Raising a lower bound a few operators at a time: 6 electrons in 6 orbitals of the molecule CN1C[SiH]1F

The molecule C₂H₆FNSi (SMILES CN1C[SiH]1F, with its heavy atoms numbered from the left). Bond lengths in Å: C3–Si 1.86; N–Si 1.70; Si–H11 1.44. We keep 6 electrons in 6 localized RHF/6-31G orbitals, and freeze the other 42. Filled in the mean field: 1 = σ(N–Si), 2 = σ(Si–H11), 3 = σ(C3–Si). Empty: 4 = σ*(C3–Si), 5 = σ*(N–Si), 6 = σ*(Si–H11).

Let a_p and b_p remove an up and a down electron from orbital p, and E_pq = a_p†a_q + b_p†b_q. Then H = Σ h_pq E_pq + ½ Σ (pq|rs) (E_pq E_rs − δ_qr E_ps) is defined by these rounded integrals, with h_pq = h_qp and (pq|rs) = (qp|rs) = (rs|pq). Any others are set to zero. That can drop small repulsion integrals. With that and the rounding, this H is only a model of the active space. Energies are in millihartree.
h11 = −2543, h22 = −2244, h33 = −2246, h44 = −1640, h55 = −1662, h66 = −1570, h12 = −58, h13 = −146, h14 = 45, h15 = −39, h23 = −74, h24 = 44, h25 = 47, h26 = −85, h34 = 45, h35 = 56, h36 = −17, h45 = 39, h46 = 98, h56 = 130
(11|11) = 680, (11|22) = 261, (11|33) = 311, (11|44) = 309, (11|55) = 503, (11|66) = 285, (22|22) = 578, (22|33) = 263, (22|44) = 285, (22|55) = 296, (22|66) = 519, (33|33) = 552, (33|44) = 458, (33|55) = 306, (33|66) = 278, (44|44) = 426, (44|55) = 315, (44|66) = 296, (55|55) = 442, (55|66) = 311, (66|66) = 504
(15|15) = 115, (16|16) = 12, (24|24) = 18, (25|25) = 19, (26|26) = 126, (34|34) = 112, (35|35) = 10, (36|36) = 14, (45|45) = 17, (46|46) = 20, (56|56) = 22
(11|12) = 11, (11|13) = 12, (11|14) = −20, (11|15) = 121, (11|16) = −28, (11|25) = −35, (11|26) = 44, (11|35) = −21, (11|36) = −11, (11|45) = 26, (11|46) = 14, (11|56) = −39, (22|15) = −43, (22|16) = 29, (22|24) = 11, (22|26) = −75, (22|34) = −53, (22|36) = 35, (22|45) = −16, (33|14) = −15, (33|23) = 13, (33|24) = −34, (33|26) = 41, (33|34) = 65, (33|35) = −22, (33|36) = −17, (33|45) = 26, (33|46) = −33, (33|56) = 12, (44|14) = −10, (44|15) = −15, (44|24) = −20, (44|26) = 43, (44|34) = 37, (44|35) = −13, (44|36) = −11, (44|45) = 18, (44|46) = −19, (44|56) = 10, (55|14) = −11, (55|15) = 49, (55|16) = −13, (55|25) = −18, (55|26) = 45, (55|34) = −30, (55|35) = −14, (55|45) = 16, (55|46) = 13, (55|56) = −17, (66|15) = −35, (66|16) = 24, (66|26) = −76, (66|34) = −48, (66|36) = 28
(12|26) = 13, (15|16) = −23, (15|34) = 22, (23|24) = −10, (23|26) = 14, (23|34) = −11, (24|46) = 16, (25|56) = 17, (26|34) = −10, (34|36) = −21, (35|45) = −11

E₀ is the lowest energy of this finite-basis H for N↑ = 3 up and N↓ = 3 down electrons. Write u_p = a_p†a_p and d_p = b_p†b_p for the occupations. ⟨H⟩ is linear in the moments, the expectation values of normal-ordered products, which make up the reduced density matrices (RDMs). As H is real, we can take the state to be real, so that a product and its adjoint have the same moment. We also average every state over exchanging up and down, so that ⟨d1⟩ = ⟨u1⟩ and so on. Minimizing ⟨H⟩ over all values of the moments that meet a chosen set of necessary conditions is a semidefinite program, and gives a lower bound (the variational 2-RDM method, or bootstrap).

The N-representability conditions that we impose are:
- Sum rules: ⟨(N↑ − 3)X⟩ = ⟨(N↓ − 3)X⟩ = 0, where X is 1, a_p†a_q or b_p†b_q.
- Box bounds: a product of occupations has a moment between 0 and 1, and any other moment is within ±0.5.
- ⟨A†A⟩ ≥ 0 for each single operator A that is a product of one or two creators or annihilators.
- The square O†O has ⟨O†O⟩ ≥ 0 for every real combination O of the operators in a chosen basis, so that their moment matrix ⟨A†B⟩ is positive semidefinite. It has a block for each way of changing N↑ and N↓, up to exchanging them: a†a (with b†b and 1), a†b, aa, ba, a†a†, a†b†, a and a†. Complete blocks give the P (pair), Q (hole pair) and G (particle–hole) conditions.

This H is small enough to diagonalize, so we do that first. To make a trial state, we take the main kets of the exact lowest state, and optimize and round their amplitudes. This trial state, which we don't normalize, gives an upper bound. In its kets, pq creates the singlet pair a_p†b_q† + a_q†b_p†, and pp creates a_p†b_p†.
ψ = 500|11 22 33⟩ − 53|11 22 44⟩ − 46|11 33 66⟩ − 38|22 33 55⟩ − 15|11 22 34⟩ + 15|11 25 33⟩ + 12|11 22 46⟩ − 9|16 22 33⟩ + 8|22 33 56⟩ − 7|11 26 33⟩ + 7|14 22 33⟩ + 6|11 22 35⟩ − 6|13 22 44⟩ − 6|15 22 34⟩ − 5|11 22 66⟩ + 5|11 44 66⟩ − 5|13 22 55⟩ + 4|11 22 36⟩ + 4|11 22 45⟩ − 4|11 22 55⟩ − 4|11 33 44⟩ − 4|11 33 55⟩ + 4|22 44 55⟩ − 3|11 23 44⟩ − 3|11 23 66⟩ + 3|22 33 45⟩ − 3|22 33 66⟩ + 3|33 55 66⟩ + 2|11 26 34⟩ + 2|11 33 46⟩ − 2|15 22 33⟩ − |11 24 36⟩ − |11 25 44⟩ + |11 33 56⟩ + |11 34 66⟩ + |13 22 45⟩ + |13 22 46⟩ − |22 46 55⟩
Its energy is U ≈ −8955.147, and its correlation energy, counted from its first ket, is 39. The orbitals hold 1.99, 1.98, 1.97, 0.03, 0.02 and 0.02 electrons, each rounded separately. By the gap we mean U minus the lower bound, and by a gain or loss a rise or fall of the lower bound. We also solve with complete blocks beforehand, and use that bound and E₀ to judge our progress and decide when to stop.

We start from 73 operators, and add 4 by a quick search that, after each solve, takes the candidate with the highest estimated gain per operator. That gives this basis:
Complete blocks: a†a
Block ba: b2a2, b3a3, b4a4, b6a6
The bound is then −8964.40.

At each step we look for single operators or small groups that would rule out the current minimizer, and shortlist them, mainly by cheap estimates that use ψ. We try each candidate by solving again, and keep the one that raises the bound most per operator. Those that we show or work through are picked afterwards: the winner, and a sample that favours large gains and violations. Choices are made before rounding, and ties or very near ties are broken arbitrarily. Gains, losses and computed bounds follow from the rounded gaps, so a very small gain or loss shows as zero. Moments, matrix entries, weights and other diagnostics are each rounded from unrounded values, so they can disagree in the last digits, or show as zero when small. Numbers are computed in floating point unless they are called proved. Proved bounds are rounded outwards, and the windows between them come from the printed numbers, as do percentages. By the minimizer we mean the optimal moments, taken near their analytic centre if they aren't unique.

The dual solution is a certificate: it writes ⟨H⟩ as the bound plus nonnegative terms, such as weighted squares. A term's slack is its value in ψ, so the slacks add up to the gap and show where the bound, or ψ, falls short. In a tight certificate, an operator's square can therefore have a large weight only if the operator nearly annihilates ψ. A certificate's split into squares isn't unique, so squares that we quote in different places can come from different splits. If a square averages to −v at the minimizer, forcing it up to zero should raise the bound by about kv²/2, where k is its stiffness. A new operator often gains more than that, since it allows other squares too. One extra solve gives the stiffness of every square: 1/k = gᵀ(∇²Φ)⁻¹g, where g is the gradient of that average with respect to the independent moments, and Φ = −μ Σ log det is the interior-point solver's barrier, summed over the blocks and scalar inequalities, at the central path's point with μ = gap/200.

Step 1. The gap is 9.25. We try 29 candidates, and show 7.
Terms with most slack, taking at most one from each block: the square of u2 + d2 + 0.79 u6 − 3.13 + … with weight 217 has 1.8; the square of b4a4 + 0.75 b6a6 + 0.13 b3a3 + 0.12 b2a2 with weight 158 has 0.5.
(a) The minimizer has ⟨a2†b2†b5a5⟩ = −0.088 (−0.01 in ψ; coefficient 38 in ⟨H⟩, counting every term with this moment), ⟨u1d1⟩ = 0.98, ⟨u2d2⟩ = 0.98, ⟨u5d5⟩ = 0.002, ⟨a1†b1†b2a2⟩ = 0.00 and ⟨a1†b1†b5a5⟩ = −0.095. For O = b5a5 + 0.1 b1a1 + 0.1 b2a2,
⟨O†O⟩ = ⟨u5d5⟩ + 0.01⟨u1d1⟩ + 0.01⟨u2d2⟩ + 0.2⟨a1†b1†b5a5⟩ + 0.2⟨a2†b2†b5a5⟩ + 0.02⟨a1†b1†b2a2⟩ = 0.0020 + 0.0098 + 0.0098 − 0.0190 − 0.0176 + 0.0000 = −0.0150, against 0.0093 in ψ.
Adding b1a1 and b5a5 would give the enlarged matrix the lowest eigenvalue −0.037, whose eigenvector's square has stiffness 4100, which suggests a gain of 2.8. They gain 3.69, and separately they gain 0.76 and 2.15.
(b) The minimizer has ⟨u1d1⟩ = 0.977 (0.992 in ψ). For A = a1†b1† and B = a5†b5†,
⟨A†A⟩ = 1 − 2⟨u1⟩ + ⟨u1d1⟩ = 0
⟨A†B⟩ = ⟨a1†b1†b5a5⟩ = −0.095, ⟨B†B⟩ = 1 − 2⟨u5⟩ + ⟨u5d5⟩ = 0.98
So O = A + 0.1B has ⟨O†O⟩ = −0.0092, against 0.0012 in ψ.
Adding a1†b1† and a5†b5† would give eigenvalue −0.0092 and stiffness 30000, so we expect 1.3. They gain 0.80.
(c) The minimizer has ⟨u6d6⟩ = 0.011, ⟨a2†b2†b6a6⟩ = −0.103 and ⟨a5†b5†b6a6⟩ = −0.001. For O = b5a5 + 0.7 b6a6 + 0.2 b2a2,
⟨O†O⟩ = ⟨u5d5⟩ + 0.49⟨u6d6⟩ + 0.04⟨u2d2⟩ + 1.4⟨a5†b5†b6a6⟩ + 0.4⟨a2†b2†b5a5⟩ + 0.28⟨a2†b2†b6a6⟩ = 0.0020 + 0.0054 + 0.0392 − 0.0014 − 0.0352 − 0.0288 = −0.0188, against 0.023 in ψ.
Adding b5a5 would give eigenvalue −0.023 and stiffness 6600, so we expect 1.7. It gains 2.15.
Gains from other candidates: a1†b5 and a5†b1 → 0.54; b6a2 → 0.04; b4a3 → 0.02; b6a4 → 0.10.
We keep b5a5, which takes a pair from σ*(N–Si). Since b5a5 takes an electron from the nearly empty σ*(N–Si), it nearly annihilates ψ, and its square averages to only 0.0060 there. The new certificate has b5a5 in the square of b6a6 + 0.81 b5a5 + 0.43 b4a4 + 0.16 b2a2 + …, with weight 109, and its cross terms with b5a5 supply 28 of the coefficient 38 of ⟨a2†b2†b5a5⟩ in ⟨H⟩.

Step 2. The gap is 7.10. We try 30 candidates, and show 11.
(a) The minimizer has ⟨u1d1⟩ = 0.979 (0.992 in ψ). For A = a1†b1† and B = a5†b5†,
⟨A†A⟩ = 1 − 2⟨u1⟩ + ⟨u1d1⟩ = 0.001
⟨A†B⟩ = ⟨a1†b1†b5a5⟩ = −0.094, ⟨B†B⟩ = 1 − 2⟨u5⟩ + ⟨u5d5⟩ = 0.98
So O = A + 0.1B has ⟨O†O⟩ = −0.0080, against 0.0012 in ψ.
Adding a1†b1† and a5†b5† would give eigenvalue −0.0076 and stiffness 19000, so we expect 0.55. They gain 0.52.
(b) The minimizer has ⟨a1†b1†b5a5⟩ = −0.094 (−0.075 in ψ; coefficient 230 in ⟨H⟩), ⟨u5d5⟩ = 0.0036 (0.0060 in ψ) and ⟨u1d1⟩ = 0.98. For O = b5a5 + 0.1 b1a1,
⟨O†O⟩ = ⟨u5d5⟩ + 0.01⟨u1d1⟩ + 0.2⟨a1†b1†b5a5⟩ = 0.0036 + 0.0098 − 0.0188 = −0.0054, against 0.00094 in ψ.
Adding b1a1 would give eigenvalue −0.013 and stiffness 21000, so we expect 1.8. It gains 1.54.
Gains from other candidates: a1†b5 and a5†b1 → 0.37; b6a2 → 0.04; b4a3 → 0.10; b4a3 and b3a4 → 0.10; b5a3 → 0.03; b3a4 → 0.10; b3a5 → 0.03; b4a5 → 0.04; a1†b1†, a5†b5† and a6†b6† → 0.98.
We keep b1a1, which takes a pair from σ(N–Si). To see why b5a5 and b1a1 go together, note that b5a5|22 33 55⟩ = b1a1|11 22 33⟩. These kets have amplitudes −38 and 500 in ψ, so they cancel in b5a5 + 0.076 b1a1. Its square averages to 0.00035 in ψ, against 0.0060 for b5a5 alone. The new certificate has b1a1 in the square of b5a5 + 0.51 b6a6 + 0.09 b2a2 + 0.09 b1a1 + …, with weight 166, and its cross terms with b1a1 supply 15 of the coefficient 24 of ⟨a1†b1†b6a6⟩ in ⟨H⟩.

Step 3. The gap is 5.56. We try 48 candidates, and show 7.
Terms with most slack: the square of u2 + d2 + 0.95 u6 − 2.97 + … with weight 473 has 0.9; the square of b5a5 + 0.95 b4a4 + 0.77 b6a6 + 0.16 b2a2 + … with weight 101 has 0.7.
The off-diagonal moments that lower the minimizer's energy most, relative to ψ, are ⟨a1†b1†b5a5⟩ = −0.085 (−0.075 in ψ; coefficient 230 in ⟨H⟩), ⟨a2†b2†b6a6⟩ = −0.097 (−0.090 in ψ; coefficient 252 in ⟨H⟩) and ⟨a1†a3⟩ = 0.0054 (0.0029 in ψ; coefficient −584 in ⟨H⟩).
Gains from some candidates: a4a2, a5a2 and a6a2 → 0.03; b4a2 → 0.03; b4a3 → 0.14; b3a4 → 0.14; b6a4 → 0.12; b6a4 and b6a5 → 0.25; a1†b1† and a5†b5† → 0.05.
A larger group can help where its members can't. So when progress is slow, we may also add many of a block's operators at once, and repeatedly drop those that the certificate needs least. Of the groups along the way that are small enough for one step (never over 14) and keep over 15% of the gain that the pruning starts with, we take the one that gains most per operator. Blocks that are hardly violated or lack fewer than four operators are left out. A dash means that the operators added gain too little to be worth pruning, or that pruning left no such group.
block | lowest eigenvalue if complete | missing operators | gain from all | group left by pruning | its gain | per operator
a†b | −0.0074 | 36 | 1.10 | a1†b5, a2†b4, a2†b5, a2†b6, a3†b3, a3†b4, a3†b5, a4†b3, a5†b1, a5†b5, a6†b1, a6†b2, a6†b3, a6†b6 | 0.40 | 0.029
aa | −0.0013 | 15 | 0.12 | – | – | –
ba | −0.0093 | 30 | 1.32 | b2a4, b3a4, b2a6, b4a6, b5a6 | 0.65 | 0.13
a†a† | −0.0022 | 15 | 0.34 | – | – | –
a†b† | −0.011 | 36 | 2.10 | a1†b1†, a2†b2†, a3†b3†, a4†b4†, a4†b6†, a5†b5†, a5†b6†, a6†b4†, a6†b5†, a6†b6† | 1.10 | 0.11
We keep b4a3, which takes a pair from σ(C3–Si) and σ*(C3–Si).

Step 4. The gap is 5.42. We try 48 candidates, and show 7.
(a) The minimizer has ⟨d6a4†a5⟩ = −0.0034 (0.0000 in ψ; coefficient 0 in ⟨H⟩), ⟨d6a5†a6⟩ = −0.0016 (−0.0003 in ψ; coefficient 0 in ⟨H⟩), ⟨d6a4†a6⟩ = −0.0019 (−0.0006 in ψ; coefficient 0 in ⟨H⟩), ⟨u2d2⟩ = 0.98, ⟨u4d6⟩ = 0.0041, ⟨u5d6⟩ = 0.0029, ⟨u6d6⟩ = 0.0097, ⟨a2†b2†b6a4⟩ = 0.004, ⟨a2†b2†b6a5⟩ = 0.004 and ⟨a2†b2†b6a6⟩ = −0.096. For O = b6a6 + 0.8 b6a5 + 0.7 b6a4 + 0.1 b2a2,
⟨O†O⟩ = ⟨u6d6⟩ + 0.64⟨u5d6⟩ + 0.49⟨u4d6⟩ + 0.01⟨u2d2⟩ + 1.6⟨d6a5†a6⟩ + 1.4⟨d6a4†a6⟩ + 0.2⟨a2†b2†b6a6⟩ + 1.12⟨d6a4†a5⟩ + 0.16⟨a2†b2†b6a5⟩ + 0.14⟨a2†b2†b6a4⟩ = 0.0234 (diagonal) − 0.0270 (cross terms) = −0.0036, against 0.00041 in ψ.
Adding b6a4 and b6a5 would give eigenvalue −0.0029 and stiffness 20000, so we expect 0.08. They gain 0.28, and separately they gain 0.13 and 0.07.
(b) The minimizer has ⟨a4†b5†b4a5⟩ = −0.0026 (0.0002 in ψ; coefficient 34 in ⟨H⟩), ⟨d4a3†a5⟩ = −0.0018 (−0.0002 in ψ; coefficient −52 in ⟨H⟩), ⟨u3d4⟩ = 0.0035, ⟨u4d5⟩ = 0.0031 and ⟨a3†b4†b5a4⟩ = −0.0014. For O = b5a4 + b4a5 + 0.7 b4a3,
⟨O†O⟩ = 2⟨u4d5⟩ + 0.49⟨u3d4⟩ + 2⟨a4†b5†b4a5⟩ + 1.4⟨a3†b4†b5a4⟩ + 1.4⟨d4a3†a5⟩ = 0.00620 + 0.00172 − 0.00520 − 0.00196 − 0.00252 = −0.00176, against 0.00093 in ψ.
Adding b5a4 and b4a5 would give eigenvalue −0.0034 and stiffness 6000, so we expect 0.03. They gain 0.05, and separately they gain 0.04 and 0.04.
Gains from other candidates: b3a2 → 0.02; b6a2 → 0.09; b5a4, b6a4 and b4a5 → 0.20; b5a6 → 0.08; a1†b1†, a3†b3† and a5†b5† → 0.07.
We keep b6a4 and b6a5. Since b6a4 takes an electron from the nearly empty σ*(Si–H11), it nearly annihilates ψ, and its square averages to only 0.0007 there. The new certificate has b6a4 in the square of b4a4 − 0.95 b6a6 − 0.69 b6a4 − 0.56 b6a5 + …, with weight 62.

Step 5. The gap is 5.14. We try 48 candidates, and show 11.
(a) The minimizer has ⟨a5†b5†b6a6⟩ = 0.0049 (0.001 in ψ; coefficient 44 in ⟨H⟩), ⟨a2†b6†b5a5⟩ = −0.00127 (0.0001 in ψ; coefficient 68 in ⟨H⟩), ⟨a1†b1†b5a5⟩ = −0.0844 (−0.075 in ψ; coefficient 230 in ⟨H⟩), ⟨u1d1⟩ = 0.99, ⟨u2d6⟩ = 0.0016, ⟨u5d5⟩ = 0.0094, ⟨u6d6⟩ = 0.0099, ⟨d6a2†a6⟩ = 0.0017, ⟨a1†b1†b6a2⟩ = −0.0010 and ⟨a1†b1†b6a6⟩ = −0.011. For O = b5a5 + 0.9 b6a2 − 0.5 b6a6 + 0.1 b1a1,
⟨O†O⟩ = ⟨u5d5⟩ + 0.81⟨u2d6⟩ + 0.25⟨u6d6⟩ + 0.01⟨u1d1⟩ + 1.8⟨a2†b6†b5a5⟩ − ⟨a5†b5†b6a6⟩ + 0.2⟨a1†b1†b5a5⟩ − 0.9⟨d6a2†a6⟩ + 0.18⟨a1†b1†b6a2⟩ − 0.1⟨a1†b1†b6a6⟩ = 0.02307 (diagonal) − 0.02468 (cross terms) = −0.00161, against 0.0026 in ψ.
Adding b6a2 would give eigenvalue −0.0021 and stiffness 35000, so we expect 0.08. It gains 0.14.
(b) The minimizer has ⟨u1d1⟩ = 0.987 (0.992 in ψ) and ⟨a1†b1†b3a3⟩ = −0.0026 (0.0007 in ψ; coefficient 0 in ⟨H⟩). For A = a1†b1†, B = a3†b3† and C = a5†b5†,
⟨A†A⟩ = 1 − 2⟨u1⟩ + ⟨u1d1⟩ = 0.0062
⟨A†B⟩ = ⟨a1†b1†b3a3⟩ = −0.0026, ⟨B†B⟩ = 1 − 2⟨u3⟩ + ⟨u3d3⟩ = 0.012
⟨A†C⟩ = ⟨a1†b1†b5a5⟩ = −0.084, ⟨B†C⟩ = ⟨a3†b3†b5a5⟩ = −0.028, ⟨C†C⟩ = 1 − 2⟨u5⟩ + ⟨u5d5⟩ = 0.99
So O = A + 0.4B + 0.1C has ⟨O†O⟩ = −0.0031, against 0.0032 in ψ.
Adding a1†b1†, a3†b3† and a5†b5† would give eigenvalue −0.0028 and stiffness 11000, so we expect 0.04. They gain 0.06.
Gains from other candidates: a1†b1, a4†b4 and a5†b5 → 0.01; a2†b5, a4†b4 and a5†b5 → 0.01; b5a1 → 0.01; b2a3 → 0.03; b5a4 and b4a5 → 0.07; b2a6 → 0.14; b4a6 → 0.03; a1†a5†, a1†a6† and a3†a5† → 0.04; a1†b1†, a4†b1† and a5†b5† → 0.04.
We keep b6a2, which takes a pair from σ(Si–H11) and σ*(Si–H11).

Step 6. The gap is 5.00. We try 48 candidates, and show 5.
Gains from some candidates: b5a1 → 0.02; b4a2 → 0.09; b5a3 → 0.06; b5a4 and b4a5 → 0.09; a2†b2†, a5†b5† and a6†b6† → 0.11.
We again try pruning whole blocks.
block | lowest eigenvalue if complete | missing operators | gain from all | group left by pruning | its gain | per operator
a†b | −0.0082 | 36 | 0.94 | a1†b5, a2†b4, a2†b5, a2†b6, a3†b2, a3†b3, a3†b4, a4†b3, a4†b4, a5†b1, a5†b5, a6†b1, a6†b2, a6†b3 | 0.29 | 0.021
aa | −0.00093 | 15 | 0.04 | – | – | –
ba | −0.0076 | 26 | 0.76 | b3a1, b4a2, b4a5 | 0.22 | 0.073
a†a† | −0.0018 | 15 | 0.25 | a1†a5†, a1†a6†, a3†a5†, a5†a6† | 0.11 | 0.028
a†b† | −0.011 | 36 | 1.81 | a1†b1†, a1†b5†, a1†b6†, a2†b2†, a3†b3†, a3†b4†, a3†b6†, a4†b4†, a4†b6†, a5†b5†, a5†b6†, a6†b4†, a6†b5†, a6†b6† | 1.26 | 0.090
We keep a1†b1†, a1†b5†, a1†b6†, a2†b2†, a3†b3†, a3†b4†, a3†b6†, a4†b4†, a4†b6†, a5†b5†, a5†b6†, a6†b4†, a6†b5† and a6†b6†.

Step 7. The gap is 3.74. We try 41 candidates, and show 4.
Slack in each block or other part of the certificate, leaving out any that rounds to zero: a†a 2.95, ba 0.28, a†b† 0.51.
Terms with most slack: the square of u2 + d2 + 0.95 u6 − 2.71 + … with weight 264 has 0.5; the square of a2†b2† + 0.32 a3†b3† + 0.18 a1†b1† + 0.1 a6†b6† + … with weight 343 has 0.34.
Off the diagonal, the energy is lowered most by ⟨a1†b1†b5a5⟩ = −0.082 (−0.075 in ψ; coefficient 230 in ⟨H⟩), ⟨a3†b3†b4a4⟩ = −0.108 (−0.104 in ψ; coefficient 224 in ⟨H⟩) and ⟨a1†a3⟩ = 0.0046 (0.0029 in ψ; coefficient −584 in ⟨H⟩).
Gains from some candidates: a5a1, a4a2 and a6a2 → 0.00; b4a2 → 0.10; b4a6 → 0.04; a4†b5† → 0.04.
We again try pruning whole blocks.
block | lowest eigenvalue if complete | missing operators | gain from all | group left by pruning | its gain | per operator
a†b | −0.0080 | 36 | 0.94 | – | – | –
aa | −0.00054 | 15 | 0.10 | – | – | –
ba | −0.0052 | 26 | 0.61 | b2a4, b2a6 | 0.13 | 0.065
a†a† | −0.0010 | 15 | 0.32 | a1†a4†, a1†a5†, a1†a6†, a2†a4†, a3†a4†, a3†a5†, a3†a6†, a4†a5†, a5†a6† | 0.26 | 0.029
a†b† | −0.0032 | 22 | 0.55 | a1†b2†, a1†b3†, a4†b3†, a5†b1†, a5†b3†, a5†b4†, a6†b1† | 0.31 | 0.044
We keep b4a2, which takes a pair from σ(Si–H11) and σ*(C3–Si).

With 21 operators added, the bound is −8958.79 and the gap is 3.64. We stop here, after trying two more steps and undoing them, because they gain little per operator. The first one's best candidate, b2a6 and b4a6, found by adding many operators at once and pruning them, would gain 0.10, which is only 0.050 per operator.

To judge what completing one block would gain, we can add up kv²/2 over the negative eigenvectors that it would have at the last minimizer:
block | lowest eigenvalue | Σ kv²/2 | gain
a†b | −0.0081 | 0.35 | 0.91
aa | −0.00056 | 0.01 | 0.09
ba | −0.0052 | 0.25 | 0.51
a†a† | −0.0011 | 0.03 | 0.33
a†b† | −0.0036 | 0.09 | 0.53
Completing every block, which gives all of P, Q and G, would leave a gap of 1.875. Adding the T1 and T2 conditions as well, ⟨O†O + OO†⟩ ≥ 0 for every cubic O, would leave 0.283.

To see which of the first 6 choices still matter, we take each out of the final basis in turn:
operators | gain when added | loss if removed now
b5a5 | 2.15 | 0.55
b1a1 | 1.54 | 0.31
b4a3 | 0.14 | 0.09
b6a4, b6a5 | 0.28 | 0.07
b6a2 | 0.14 | 0.25
a1†b1†, a1†b5†, a1†b6†, a2†b2†, a3†b3†, a3†b4†, a3†b6†, a4†b4†, a4†b6†, a5†b5†, a5†b6†, a6†b4†, a6†b5†, a6†b6† | 1.26 | 1.27

A cheaper search takes the candidate with the highest score per operator at each step, without trying the others. Let −v be the lowest eigenvalue that the candidate's block would have at the minimizer, and s the average in ψ of that eigenvector's square. From the same start, each score picks up to 20 operators, and stops sooner if it finds no candidate that fits. These are its picks, and the gap after each:
By the violation v: b5a5 → 7.10; b1a1 → 5.56; b4a3 → 5.42; b5a4 and b4a5 → 5.37; b5a6 → 5.27; b4a6 → 5.09; b6a2 → 4.95; b4a2 → 4.86; a1†b1†, a3†b3†, a4†b4† and a5†b5† → 4.79; a2†b2† and a6†b6† → 4.38; a3†b4† → 4.28; b6a4 → 4.21; a1†b2† → 4.17; b1a5 → 4.13; a4†b6† → 4.05.
By the relative violation v/(v + s): b6a4 → 9.15; b3a4 → 9.13; b5a5 → 6.90; b6a5 → 6.80; b1a1 → 5.15; b2a6 → 5.01; b4a5 → 4.98; b5a4 → 4.95; b4a3 → 4.92; b5a1 → 4.89; b4a6 → 4.84; b5a3 → 4.76; b5a6 → 4.74; b4a1 → 4.69; b2a4 → 4.61; b1a3 → 4.51; a2†b2† and a6†b6† → 4.51; a1†b3† → 4.50; a3†b3† → 4.49.
By their product v²/(v + s): b5a5 → 7.10; b1a1 → 5.56; b4a3 → 5.42; b5a4 and b4a5 → 5.37; b5a6 → 5.27; b4a6 → 5.09; b6a2 → 4.95; a1†b1†, a3†b3†, a4†b4† and a5†b5† → 4.89; a2†b2† and a6†b6† → 4.50; a3†b4† → 4.39; b6a4 → 4.32; b1a5 → 4.29; b4a2 → 4.17; a1†b2† → 4.13; b6a5 → 4.09.
By the estimate kv²/2, capped at gap × v/(v + s): b5a5 → 7.10; b1a1 → 5.56; b4a3 → 5.42; b6a2 → 5.33; b6a4 → 5.15; b6a5 → 5.00; b5a4 and b4a5 → 4.91; b4a2 → 4.82; b3a1 → 4.73; b5a3 → 4.67; a1†b1†, a3†b3†, a4†b4† and a5†b5† → 4.60; a5†b6† → 4.57; a6†b5† → 4.50; a2†b2† and a6†b6† → 4.07; a4†b6† → 4.01.
The search above, which also added many operators at once and pruned them, left 3.74 after 20 operators.

The sum-of-squares certificate for the conditions that we chose, rounded to rational numbers and verified in exact arithmetic, proves E₀ ≥ −8958.79. These are some of its main squares:
weight | operator | slack
763 | u2 + 0.77 u6 + 0.5 u4 − 1.45 + … | 0.26
761 | d2 + 0.78 d6 + 0.5 d4 − 1.52 + … | 0.27
470 | b1†b5 + 0.23 a1†a5 + 0.11 b3†b5 + 0.08 a5†a1 + … | 0.14
441 | a2†b2† + 0.09 a6†b6† + 0.08 a1†b6† + 0.08 a3†b6† + … | 0.27
435 | u3 + 0.86 u4 − 0.2 a6†a4 − 1.02 + … | 0.16
435 | d3 + 0.86 d4 − 0.2 b6†b4 − 0.99 + … | 0.16
Note that u2|11 22 33⟩ = |11 22 33⟩. So this ket of ψ is annihilated by u2 − 1. Its square averages to 0.010 in ψ, against 1.0 for u2 alone.

With the trial state, we have proved −8958.79 ≤ E₀ ≤ −8955.14, a window of 3.65, or 9.4% of ψ's correlation energy. Our earlier diagonalization gave E₀ ≈ −8955.42, so the lower bound is off by 3.37 and the upper by 0.28.